Choosing N-representability conditions beyond P, Q and G: 6 electrons in 6 orbitals of oxazole with its C2–H7 bond stretched to 2.35 Å

Oxazole (C₃H₃NO, SMILES c1cocn1, with its heavy atoms numbered from the left), with its C2–H7 bond stretched from 1.07 to 2.35 Å. Bond lengths in Å: C1–C2 1.36; C4–N 1.29; C1–H6 1.07. We keep 6 electrons in 6 delocalized RHF/6-31G orbitals, named by their main parts, and freeze the other 30. Filled in the mean field: 1 = σ(C1–H6), 2 = π(C4–N) + π(C1–C2), 3 = π(C4–N) − π(C1–C2). Empty: 4 = π*(C4–N) − π*(C1–C2), 5 = π*(C4–N) + π*(C1–C2), 6 = σ*(C1–H6).

H = Σ h_pq E_pq + ½ Σ (pq|rs)(E_pq E_rs − δ_qr E_ps), where E_pq = a_p†a_q + b_p†b_q, and a and b annihilate up and down electrons. Our bounds are for this finite model, defined by these rounded integrals, with h_pq = h_qp, (pq|rs) = (qp|rs) = (rs|pq) and all others zero. Repulsion integrals under 10 were replaced by their mean field. All energies are in millihartree.
h11 = −2646, h22 = −2201, h33 = −1918, h44 = −1587, h55 = −1798, h66 = −1710, h16 = −244, h23 = 126, h24 = 198, h25 = −78, h34 = −31, h35 = 229, h45 = 106
(11|11) = 702, (11|22) = 321, (11|33) = 297, (11|44) = 257, (11|55) = 360, (11|66) = 654, (22|22) = 427, (22|33) = 341, (22|44) = 340, (22|55) = 411, (22|66) = 316, (33|33) = 368, (33|44) = 359, (33|55) = 362, (33|66) = 291, (44|44) = 392, (44|55) = 356, (44|66) = 254, (55|55) = 428, (55|66) = 353, (66|66) = 663
(12|12) = 11, (13|13) = 10, (15|15) = 22, (16|16) = 159, (23|23) = 84, (24|24) = 61, (25|25) = 85, (34|34) = 82, (35|35) = 84, (45|45) = 97, (56|56) = 15
(11|16) = 14, (11|23) = −74, (11|24) = −64, (11|25) = 65, (11|34) = 11, (11|35) = −90, (11|45) = −69, (22|16) = 61, (22|23) = 32, (22|24) = −52, (22|25) = −37, (22|34) = 14, (22|35) = −60, (22|45) = 36, (33|16) = 54, (33|23) = −20, (33|24) = 11, (33|34) = −20, (33|35) = 13, (33|45) = −23, (44|16) = 45, (44|23) = 13, (44|24) = 26, (44|35) = 32, (44|45) = 12, (55|16) = 76, (55|24) = −46, (55|25) = −19, (55|35) = −52, (66|16) = −13, (66|23) = −70, (66|24) = −61, (66|25) = 61, (66|34) = 11, (66|35) = −86, (66|45) = −65
(12|13) = −11, (12|15) = 15, (12|56) = 11, (13|15) = −14, (13|56) = −10, (14|15) = −11, (15|26) = 11, (15|36) = −10, (15|56) = 16, (16|23) = −22, (16|24) = −17, (16|25) = 23, (16|35) = −26, (16|45) = −22, (23|25) = −44, (23|34) = 41, (23|45) = 85, (24|25) = 21, (24|35) = 66, (25|34) = 36, (25|45) = −38, (26|56) = 10, (34|35) = −16, (34|45) = 54

How cheaply can we bound the energy E of the lowest singlet to within 0.4? The variational 2-RDM (two-electron reduced density matrix) lower bound, or bootstrap, is a semidefinite program. Its unknowns are the one- and two-body moments (expectation values), and it minimizes ⟨H⟩ under conditions that the true state meets. The moments that it finds, the minimizer, need not be those of any state. They can be taken real, and averaged over spin rotations and the changes of orbitals' signs that leave H unchanged. We start with the sum rules ⟨N⟩ = 6, ⟨E_pq N⟩ = 6⟨E_pq⟩ and ⟨S²⟩ = 0, and with ⟨O†O⟩ ≥ 0 for every O that removes two electrons (the P condition), adds two (Q) or moves one (G). At each step we try further conditions, going on to larger ones, up to a limit, if none gains much. We shortlist them by their results, and from that list keep the cheapest that meets the target, or else the cheapest that gains at least half as much as the best.

For orbital 1, say, α1 = a1†a1, β1 = b1†b1, α1′ = 1 − α1, n1 = E11, m1 = 2 − n1, S1 is its spin, and z1, s1 and d1 project on zero, single and double occupation. A configuration lists the number of electrons in each orbital. The upper bound comes from a trial state, here the lowest singlet eigenvector, at −8475.867. Its main configurations, with their weights rounded down, are 222000 92.0%, 211110 2.6%, 220200 2.0%, 202020 0.78%, 220020 0.72%, 022002 0.67%. Numbers are computed in floating point unless they are called proved. Proved bounds are rounded outwards. Unproved energies and gains can be off by 1 in their last digit, as we round them so that they add up. Working uses the printed numbers, an expectation value given without working uses the unrounded moments, and a 0 may be a small number rounded.

Step 1. P, Q and G give −8482.186, which leaves a gap of 6.319. We show a few of the moments, rounded, in units of 10⁻⁴. We mostly pick ones that differ a lot from the trial state's, or that a test below depends on.
moment | meaning | trial state | minimizer
d5 | orbital 5 doubly occupied | 165 | 242
m1m2 | holes in σ(C1–H6) times holes in orbital 2 | 18 | 273
m1n4 | holes in σ(C1–H6) times electrons in orbital 4 | 17 | 287
S2·S5 | spin correlation of orbital 2 and orbital 5 | 58 | 83
S3·S5 | spin correlation of orbital 3 and orbital 5 | −94 | −96
E42² | a pair from orbital 2 to orbital 4 | −1041 | −1379
E52² | a pair from orbital 2 to orbital 5 | −1802 | −2052
Against the trial state, the minimizer changes the terms of H that move no electrons by +4.37. Among the others, it saves most on moving a pair from orbital 2 to orbital 5 (−2.13), then a pair from orbital 2 to orbital 4 (−2.06), then a pair from σ(C1–H6) to σ*(C1–H6) (−1.87).
With K = n4 + n5 + n6 electrons excited, ⟨K(K − 1)⟩/⟨K⟩ would be 1 for double excitations alone. It is 1.08 in the trial state and 1.98 in the minimizer, whose excitations come in larger bunches.

Erdahl's T1 condition is ⟨O†O + OO†⟩ ≥ 0 for any sum O of products of three annihilators. The three-body terms cancel. T2 is like T1, but for products of a creator followed by two annihilators. The negative eigenvalues of the whole T1 matrix, over spin orbitals, add up to −2116 in those units, with most weight on products of the orbitals 235 (8%), 145 (7%), 345 (6%) and 234 (6%). Those of T2 add up to −10402, led by 2†15 (3%), 5†25 (3%), 5†35 (2%) and 4†25 (2%).

To find the numbered tests, we scan thousands of simple inequalities at the minimizer, and pick a few that it breaks, favouring short ones with a large estimated gain. For contrast, we sometimes add one that it meets.

(1) The spin of orbital 5 can't pair fully with orbitals 3 and 4 at once. They have spin j ≤ 1, and its product with a spin ½ is at least −(j + 1)/2. So S5·(S3 + S4) ≥ −s5.
⟨s5 + S3·S5 + S4·S5⟩ = 166 + (−96) + (−119) = −49, which is impossible. The trial state gives 26.7.

(2) The spin of orbital 2 can couple to orbital 5 only while that holds one electron, and S2·S5 is −¾ in a singlet and ¼ in a triplet. So S2·S5 ≤ ¼ s5.
⟨¼ s5 − S2·S5⟩ = ¼(166) − 83 = −41.5, which is impossible. The trial state gives 20.

T2′ extends T2 by letting each of its two squares add its own single annihilators, on any of the same orbitals, to O. Braces limit O to some orbitals. Three sets in braces give the orbitals for each of O's three factors. Doublet or quartet limits O to that spin. We can ask that a few orbitals have a positive reduced density matrix, with only the electron numbers and spins that the other orbitals can complete. Its higher moments are new unknowns, shared with any other condition on those orbitals. Occupation probabilities are only the diagonal of a density matrix: each pattern of up and down electrons on the orbitals gets a nonnegative probability. A triangle inequality says that the probabilities of an occupation pattern on three spin orbitals and of its opposite have a nonnegative sum.
A condition's cost is its number of Lagrange multipliers: one for an equation or inequality, and r(r + 1)/2 for each spin block with r rows, which makes 2034 for P, Q and G. Its least eigenvalue is that of its matrix at the current minimizer, in the moments' units, with a row for each distinct product of operators. Its gain is the rise in the bound when we add it and solve again. A density matrix has a row for each allowed state. Higher moments are chosen to make the least eigenvalue as large as possible, even where kept conditions share them.
To search for good orbitals for a type of condition, we estimate the gains of many choices, solve with up to three of the most promising, and list the best. Other candidates may just take the orbitals of a numbered test. In all we solve with 20 conditions, and list 10.
condition | cost | least eigenvalue | gain
density matrix of {2,5} | 15 | −22 | 0.563
(2) for every choice of orbitals | 30 | – | 0.690
occupation probabilities of {2,3,5} | 36 | −0.47 | 0.017
(1) for every choice of orbitals | 60 | – | 0.619
density matrix of {3,4,5} | 105 | −6.2 | 1.501
T1 on {2,3,4,5} | 220 | −72 | 2.604
quartet T2 on {2,3,4,5} | 300 | −69 | 2.519
T2′ on {4,5}†{2,3}{4,5} | 336 | −92 | 1.477
T2 on {2,4,5}†{2,3}{4,5} | 378 | −85 | 1.829
all triangle inequalities | 440 | −8.3 | 0.088
We keep the density matrix of {3,4,5}, and the gap falls to 4.818.

Step 2.
moment | meaning | trial state | minimizer
d6 | σ*(C1–H6) doubly occupied | 73 | 96
m1n4 | holes in σ(C1–H6) times electrons in orbital 4 | 17 | 274
n4n6 | electrons in orbital 4 times electrons in σ*(C1–H6) | 16 | 280
S5·S6 | spin correlation of orbital 5 and σ*(C1–H6) | −9 | −19
E51E62 | electrons from σ(C1–H6) to orbital 5 and from orbital 2 to σ*(C1–H6) | −149 | −608
⟨K(K − 1)⟩/⟨K⟩ is 1.73, against 1.08 in the trial state.

The negative eigenvalues of T1 add up to −1764, led by 145 (11%), 236 (11%), 245 (5%) and 256 (5%). Those of T2 add up to −8298, led by 4†26 (4%), 2†14 (3%), 5†26 (3%) and 2†15 (3%).

(3) X = α5 + α6 − β6 takes integer values, so X(X − 1) ≥ 0.
⟨½X(X − 1)⟩ = ⟨β6 + α5α6 − α5β6 − α6β6⟩ = 100 + 45 − 58 − 96 = −9, which is impossible. The trial state gives 2.1. Mixing in 9/11.1 ≈ 81% of the trial state would repair it, so alone it can close at most that much of the gap.

(4) W = S5·S6 − S2·S6 vanishes unless σ*(C1–H6) has an unpaired electron. If only orbital 5 has one too, W ≥ −¾, and if only 2 has, W ≥ −¼. If both have, W is 0 in the quartet and ±½√3 in the doublets. So, rounding down, W ≥ −⅞ s6.
⟨⅞ s6 + S5·S6 − S2·S6⟩ = ⅞(8) + (−19) − 14 = −26, which is impossible. The trial state gives 4.1.

We solve with 20 conditions, and list 9.
condition | cost | least eigenvalue | gain
(3) alone | 1 | – | 0.060
(4) alone | 1 | – | 0.107
density matrix of {5,6} | 15 | −2.1 | 0.060
occupation probabilities of {1,5,6} | 36 | −0.54 | 0.147
T2 on {2,3,4,5}†{1}{1,6} | 88 | −26 | 0.934
density matrix of {1,5,6} | 105 | −2.2 | 1.504
T1 on {2,3,4,5} | 220 | −36 | 1.145
quartet T2 on {1,3,5,6}†{1,5,6}{2,5,6} | 300 | −24 | 1.209
T2′ on {1,2,3,5}†{1}{5,6} | 387 | −27 | 1.280
We keep T2 on {2,3,4,5}†{1}{1,6}, and the gap falls to 3.884.

Step 3.
moment | meaning | trial state | minimizer
d5 | orbital 5 doubly occupied | 165 | 196
m1m2 | holes in σ(C1–H6) times holes in orbital 2 | 18 | 209
m1n5 | holes in σ(C1–H6) times electrons in orbital 5 | 30 | 243
m2n5 | holes in orbital 2 times electrons in orbital 5 | 659 | 758
E51E62 | electrons from σ(C1–H6) to orbital 5 and from orbital 2 to σ*(C1–H6) | −149 | −436
⟨K(K − 1)⟩/⟨K⟩ is 1.61, against 1.08 in the trial state.

The negative eigenvalues of T1 add up to −1298, led by 145 (11%), 236 (10%), 125 (5%) and 245 (5%). Those of T2 add up to −6123, led by 2†15 (4%), 5†26 (3%), 3†15 (3%) and 5†36 (3%).

(5) W = 3 S4·S5 − 5 S2·S5 vanishes unless orbital 5 has an unpaired electron. If only orbital 4 has one too, W ≥ −9/4, and if only 2 has, W ≥ −5/4. If both have, W is −½ in the quartet and −3 or 4 in the doublets. So W ≥ −3 s5.
⟨3 s5 + 3 S4·S5 − 5 S2·S5⟩ = 3(269) + 3(−168) − 5(67) = −32, which is impossible. The trial state gives 75. So alone it can close at most 32/107 ≈ 30% of the gap.

(6) This tests the amplitude for moving two electrons from orbitals 3 and 5 to σ(C1–H6) and σ*(C1–H6) with the T1 operators u = a2a3b5, v = a1a2b6, w = b2a3a5 and x = b1a3a6, writing (u,v) for ⟨u†v + vu†⟩.
(u,u) = ⟨α2α3β5 + α2′α3′β5′⟩ = ⟨β5 + α2′α3′ − α2′β5 − α3′β5⟩ = 330 + 45 − 212 − 142 = 21
(v,v) = ⟨α1α2β6 + α1′α2′β6′⟩ = ⟨β6 + α1′α2′ − α1′β6 − α2′β6⟩ = 91 + 50 − 88 − 47 = 6
(w,w) = ⟨β2α3α5 + β2′α3′α5′⟩ = ⟨α5 + β2′α3′ − β2′α5 − α3′α5⟩ = 330 + 142 − 212 − 201 = 59
(x,x) = ⟨β1α3α6 + β1′α3′α6′⟩ = ⟨α6 + β1′α3′ − β1′α6 − α3′α6⟩ = 91 + 49 − 88 − 44 = 8
(u,v) = ⟨−a1†b6†b5a3⟩ = −12
(u,w) = ⟨−a2†b5†b2a5⟩ = 45
(u,x) = ⟨−a6†b1†b5a2⟩ = 2
(v,w) = 0
(v,x) = 0
(w,x) = ⟨a6†b1†b2a5⟩ = −4
For O = 3u + 2v − 2w − x, (O,O) = 9(21) + 4(6) + 4(59) + 8 + 12(−12) − 12(45) − 6(2) − 8(0) − 4(0) + 4(−4) = −255, which is impossible. The trial state gives 102.

We solve with 16 conditions, and list 10.
condition | cost | least eigenvalue | gain
(5) alone | 1 | – | 0.036
(6) with any coefficients | 10 | −14 | 0.130
T1 on {1,5,6} | 37 | −6.5 | 0.113
quartet T2 on {1,3,4,5}†{1,6}{5,6} | 78 | −15 | 0.443
density matrix of {1,5,6} | 105 | −2.1 | 0.949
T2′ on {1,5}†{1}{5,6} | 115 | −2.8 | 0.009
(5) for every choice of orbitals | 120 | – | 0.053
T1 on {1,2}{1,3}{5,6} | 126 | −17 | 0.334
T2 on {1,2,3,4}†{1}{3,5,6} | 378 | −26 | 0.834
all triangle inequalities | 440 | −2.6 | 0.016
We keep the density matrix of {1,5,6}, and the gap falls to 2.935.

Step 4.
moment | meaning | trial state | minimizer
m1n4 | holes in σ(C1–H6) times electrons in orbital 4 | 17 | 306
m2n5 | holes in orbital 2 times electrons in orbital 5 | 659 | 741
m2n6 | holes in orbital 2 times electrons in σ*(C1–H6) | 18 | 262
n4n6 | electrons in orbital 4 times electrons in σ*(C1–H6) | 16 | 294
E52² | a pair from orbital 2 to orbital 5 | −1802 | −1974
Against the trial state, the minimizer changes the terms of H that move no electrons by +3.58. Among the others, it saves most on moving a pair from orbital 2 to orbital 5 (−1.47), then a pair from orbital 3 to orbital 4 (−1.13), then two electrons from σ(C1–H6) and orbital 2 to orbital 5 and σ*(C1–H6) (−0.82).
⟨K(K − 1)⟩/⟨K⟩ is 1.59, against 1.08 in the trial state.

The negative eigenvalues of T1 add up to −1330, led by 256 (12%), 134 (10%), 144 (7%) and 145 (7%). Those of T2 add up to −6003, led by 2†14 (6%), 4†26 (6%), 1†25 (3%) and 6†34 (3%).

(7) This tests the amplitude for moving two electrons from orbitals 3 and 4 to orbitals 2 and 5 with the T1 operators u = b2a5a6, v = b3a4a6, w = a3b4a6 and x = b3a5a6.
(u,u) = ⟨β2α5α6 + β2′α5′α6′⟩ = ⟨β2′ − β2′α5 − β2′α6 + α5α6⟩ = 282 − 206 − 66 + 17 = 27
(v,v) = ⟨β3α4α6 + β3′α4′α6′⟩ = ⟨β3′ − β3′α4 − β3′α6 + α4α6⟩ = 467 − 340 − 30 + 75 = 172
(w,w) = ⟨α3β4α6 + α3′β4′α6′⟩ = ⟨α3′ − α3′β4 − α3′α6 + β4α6⟩ = 467 − 340 − 30 + 73 = 170
(x,x) = ⟨β3α5α6 + β3′α5′α6′⟩ = ⟨β3′ − β3′α5 − β3′α6 + α5α6⟩ = 467 − 144 − 30 + 17 = 310
(u,v) = ⟨a5†b2†b3a4⟩ = −75
(u,w) = ⟨−a5†b2†b4a3⟩ = −52
(u,x) = ⟨−b3†b2 + b3†b2α5 + b3†b2α6⟩ = −(−8) + 19 + 3 = 30
(v,w) = ⟨−a3†b4†b3a4⟩ = 35
(v,x) = ⟨−a5†a4β3′ + a5†a4α6⟩ = −(−58) + 5 = 63
(w,x) = ⟨−a5†b3†b4a3⟩ = −2
For O = 4u + 2v + w − x, (O,O) = 16(27) + 4(172) + 170 + 310 + 16(−75) + 8(−52) − 8(30) + 4(35) − 4(63) − 2(−2) = −364, which is impossible. The trial state gives 438.

We solve with 21 conditions, and list 9.
condition | cost | least eigenvalue | gain
(7) with any coefficients | 10 | −20 | 0.027
occupation probabilities of {2,3,4} | 36 | 0 | 0.000
T1 on {6}{2,3}{4,5} | 46 | −27 | 0.033
quartet T2 on {2,3,4,5}†{2,4}{3,4} | 78 | −20 | 0.402
density matrix of {2,3,5} | 105 | −2.1 | 0.324
T2 on {1,2,3}†{1}{4,5,6} | 216 | −17 | 0.342
T1 on {2,3,4,5} | 220 | −31 | 1.013
T2′ on {3,4}†{2,3}{4,5} | 336 | −15 | 0.277
T2 on {1,2,3,4}†{1}{3,5,6} | 378 | −15 | 0.428
We keep T1 on {2,3,4,5}, and the gap falls to 1.922.

Step 5.
moment | meaning | trial state | minimizer
m1n4 | holes in σ(C1–H6) times electrons in orbital 4 | 17 | 318
n4n6 | electrons in orbital 4 times electrons in σ*(C1–H6) | 16 | 305
E42² | a pair from orbital 2 to orbital 4 | −1041 | −1059
E61² | a pair from σ(C1–H6) to σ*(C1–H6) | −1696 | −1741
E61E42 | electrons from σ(C1–H6) to σ*(C1–H6) and from orbital 2 to orbital 4 | 310 | 486
⟨K(K − 1)⟩/⟨K⟩ is 1.53, against 1.08 in the trial state.

The negative eigenvalues of T1 add up to −1080, led by 144 (11%), 256 (10%), 145 (10%) and 134 (9%). Those of T2 add up to −5194, led by 2†14 (8%), 4†26 (8%), 6†16 (3%) and 3†14 (3%).

(8) This tests the amplitude for moving a pair from orbital 3 to orbital 4 with the T1 operators u = a1a4b4, v = a1a3b3 and w = a1a2b2.
(u,u) = ⟨α1α4β4 + α1′α4′β4′⟩ = ⟨α1′ − α1′α4 − α1′β4 + α4β4⟩ = 94 − 79 − 80 + 255 = 190
(v,v) = ⟨α1α3β3 + α1′α3′β3′⟩ = ⟨1 − α1′ − α3′ − β3′ + α1′α3′ + α1′β3′ + α3′β3′⟩ = 10000 − 94 − 456 − 456 + 27 + 30 + 317 = 9368
(w,w) = ⟨α1α2β2 + α1′α2′β2′⟩ = ⟨1 − α1′ − α2′ − β2′ + α1′α2′ + α1′β2′ + α2′β2′⟩ = 10000 − 94 − 279 − 279 + 68 + 70 + 137 = 9623
(u,v) = ⟨a4†b4†b3a3⟩ = −1428
(u,w) = ⟨a4†b4†b2a2⟩ = −530
(v,w) = ⟨a3†b3†b2a2⟩ = 140
For O = 20u + 3v + w, (O,O) = 400(190) + 9(9368) + 9623 + 120(−1428) + 40(−530) + 6(140) = −21785, which is impossible. The trial state gives 31784.

We solve with 34 conditions, and list 12. From a long list like this one we also drop some at random, but never the best of all.
condition | cost | least eigenvalue | gain
(8) with any coefficients | 6 | −54 | 0.028
density matrix of {1,2,6} | 105 | −3.4 | 0.046
T1 on {1,4,5,6} | 220 | −5.2 | 0.096
T2 on {1,2,3,4}†{1}{3,5,6} | 378 | −14 | 0.506
T2 on {3,5,6}†{6}{1,2,3,4} | 378 | −13 | 0.485
quartet T2 on {1,2,3,4,5}†{1,5,6}{4,5,6} | 465 | −22 | 0.470
T2 on {1,2,3,5,6}†{1,6}{1,5,6} | 940 | −17 | 0.477
T2 on {1,2,3,4,5,6}†{1,6}{1,5,6} | 1347 | −18 | 0.591
density matrices of {1,2,4,5} and {1,3,5,6} | 1720 | −1.2 | 0.599
T2 on {1,2,3,4,6}†{1,5}{1,3,6} | 1865 | −16 | 0.602
T2′ on {1,2,5,6}†{1,6}{1,3,5,6} | 1921 | −18 | 0.521
all of T1 | 2695 | −67 | 1.141
We keep T2 on {1,2,3,4,5,6}†{1,6}{1,5,6}, and the gap falls to 1.331.

Step 6.
moment | meaning | trial state | minimizer
m1m2 | holes in σ(C1–H6) times holes in orbital 2 | 18 | 243
m1n4 | holes in σ(C1–H6) times electrons in orbital 4 | 17 | 234
m2n5 | holes in orbital 2 times electrons in orbital 5 | 659 | 674
m2n6 | holes in orbital 2 times electrons in σ*(C1–H6) | 18 | 234
E51E62 | electrons from σ(C1–H6) to orbital 5 and from orbital 2 to σ*(C1–H6) | −149 | −298
⟨K(K − 1)⟩/⟨K⟩ is 1.40, against 1.08 in the trial state.

The negative eigenvalues of T1 add up to −619, led by 256 (13%), 134 (13%), 226 (11%) and 144 (8%). Those of T2 add up to −3039, led by 2†14 (8%), 4†26 (7%), 6†16 (4%) and 3†26 (3%).

(9) This tests the amplitude for moving two electrons from orbitals 3 and 4 to orbitals 2 and 5 with the T1 operators u = b2a5a6, v = a2b5a6, w = b3a4a6 and x = b2a4a6.
(u,u) = ⟨β2α5α6 + β2′α5′α6′⟩ = ⟨β2′ − β2′α5 − β2′α6 + α5α6⟩ = 276 − 189 − 59 + 11 = 39
(v,v) = ⟨α2β5α6 + α2′β5′α6′⟩ = ⟨α2′ − α2′β5 − α2′α6 + β5α6⟩ = 276 − 189 − 58 + 19 = 48
(w,w) = ⟨β3α4α6 + β3′α4′α6′⟩ = ⟨β3′ − β3′α4 − β3′α6 + α4α6⟩ = 456 − 321 − 11 + 55 = 179
(x,x) = ⟨β2α4α6 + β2′α4′α6′⟩ = ⟨β2′ − β2′α4 − β2′α6 + α4α6⟩ = 276 − 86 − 59 + 55 = 186
(u,v) = ⟨−a2†b5†b2a5⟩ = 40
(u,w) = ⟨a5†b2†b3a4⟩ = −81
(u,x) = ⟨−a5†a4β2′ + a5†a4α6⟩ = −43 + 7 = −36
(v,w) = ⟨−a2†b5†b3a4⟩ = −45
(v,x) = ⟨−a2†b5†b2a4⟩ = 4
(w,x) = ⟨−b3†b2 + b3†b2α4 + b3†b2α6⟩ = −(−12) + (−26) + (−5) = −19
For O = 5u − 2v + 2w + x, (O,O) = 25(39) + 4(48) + 4(179) + 186 − 20(40) + 20(−81) + 10(−36) − 8(−45) − 4(4) + 4(−19) = −443, which is impossible. The trial state gives 734.

(10) An orbital that is empty or doubly occupied acts as a spin ½ (Anderson's pseudospin), which adding a pair flips. W = ¼[(n1 − 1)(n2 − 1) − (E12² + E21²)] is a product of the pseudospins of σ(C1–H6) and orbital 2. It is ¼ or −¾ if neither is singly occupied, and otherwise 0. So W ≤ ¼(1 − s2).
⟨¼(1 − s2) − W⟩ = ⟨¼ m1 + ½ z2 − ¼ m1m2 + ½ E21²⟩ = ¼(182) + ½(133) − ¼(243) + ½(2) ≈ 52, so it holds. The trial state gives 108.

We solve with 8 conditions, and list 6.
condition | cost | least eigenvalue | gain
(9) with any coefficients | 10 | −13 | 0.007
T1 on {6}{2,3}{4,5} | 46 | −15 | 0.009
T2 on {1,2,3}†{1}{4,5,6} | 216 | −8.2 | 0.118
all triangle inequalities | 440 | 0.29 | 0.000
all of T1 | 2695 | −43 | 0.565
T2′ on {1,3,5,6}†{1,6}{1,2,3,4,5} | 4582 | −13 | 0.427
We keep all of T1, and the gap falls to 0.766.

Step 7.
moment | meaning | trial state | minimizer
m1m3 | holes in σ(C1–H6) times holes in orbital 3 | 22 | 77
m1n4 | holes in σ(C1–H6) times electrons in orbital 4 | 17 | 82
n4n6 | electrons in orbital 4 times electrons in σ*(C1–H6) | 16 | 78
E51E62 | electrons from σ(C1–H6) to orbital 5 and from orbital 2 to σ*(C1–H6) | −149 | −238
E51E63 | electrons from σ(C1–H6) to orbital 5 and from orbital 3 to σ*(C1–H6) | 111 | 217
Against the trial state, the minimizer changes the terms of H that move no electrons by +1.37. Among the others, it saves most on moving two electrons from σ(C1–H6) and orbital 2 to orbital 5 and σ*(C1–H6) (−0.51), then two electrons from σ(C1–H6) and orbital 3 to orbital 5 and σ*(C1–H6) (−0.37), then two electrons from orbitals 2 and 3 to orbitals 4 and 5 (−0.36).

The negative eigenvalues of T2 add up to −329, led by 6†16 (11%), 1†16 (8%), 6†66 (3%) and 3†24 (3%).

We solve with 12 conditions, and list 9.
condition | cost | least eigenvalue | gain
occupation probabilities of {2,3,4} | 36 | 0.05 | 0.000
T2 on {1,4,5,6}†{1,6}{1,2,3,6} | 1386 | −1.8 | 0.015
density matrices of {1,4,5,6} and {2,3,4,5} | 1720 | −0.11 | 0.235
quartet T2 on {1,2,3,4,5}†{1,3,4,5,6}{2,3,4,5,6} | 2850 | −4.8 | 0.186
T2′ on {1,2,3,5,6}†{1,2,6}{1,5,6} | 3705 | −5.2 | 0.130
T2′ on {1,3,5,6}†{1,6}{1,2,3,4,5} | 4582 | −4.6 | 0.172
T2′ on {1,2,3,4,5,6}†{2,3,6}{1,4,5,6} | 13536 | −5.0 | 0.210
T2 on {1,2,3,4,5,6}†{1,3,6}{1,2,4,5,6} | 14874 | −16 | 0.303
all of T2′ | 30201 | −24 | 0.709
We keep all of T2′, and the gap falls to 0.057.

These seven additions cost 34761, and meet the target. Leaving out each addition in turn would lose 0.000, 0.000, 0.000, 0.000, 0.000, 0.000 and 0.709. So all of T1, the costliest that the target can spare, could now be dropped, which would save 2695 and leave a gap of 0.057. For comparison, P, Q and G would leave 0.824 with all of T1 at a cost of 2695.

For the conditions that we kept, the Lagrange multipliers write H as a constant plus terms with nonnegative expectation values (a sum-of-squares certificate, too long to print). Rounding them and the trial state, checking in exact arithmetic and rounding the result outwards proves −8475.925 ≤ E ≤ −8475.867.
Evaluating the certificate in the trial state shows where the remaining gap is, rounded so as to add up: 0.002 in P, 0.002 in Q, 0.022 in G, 0.001 in all of T1 and 0.030 in all of T2′. The other conditions have under 0.001 each.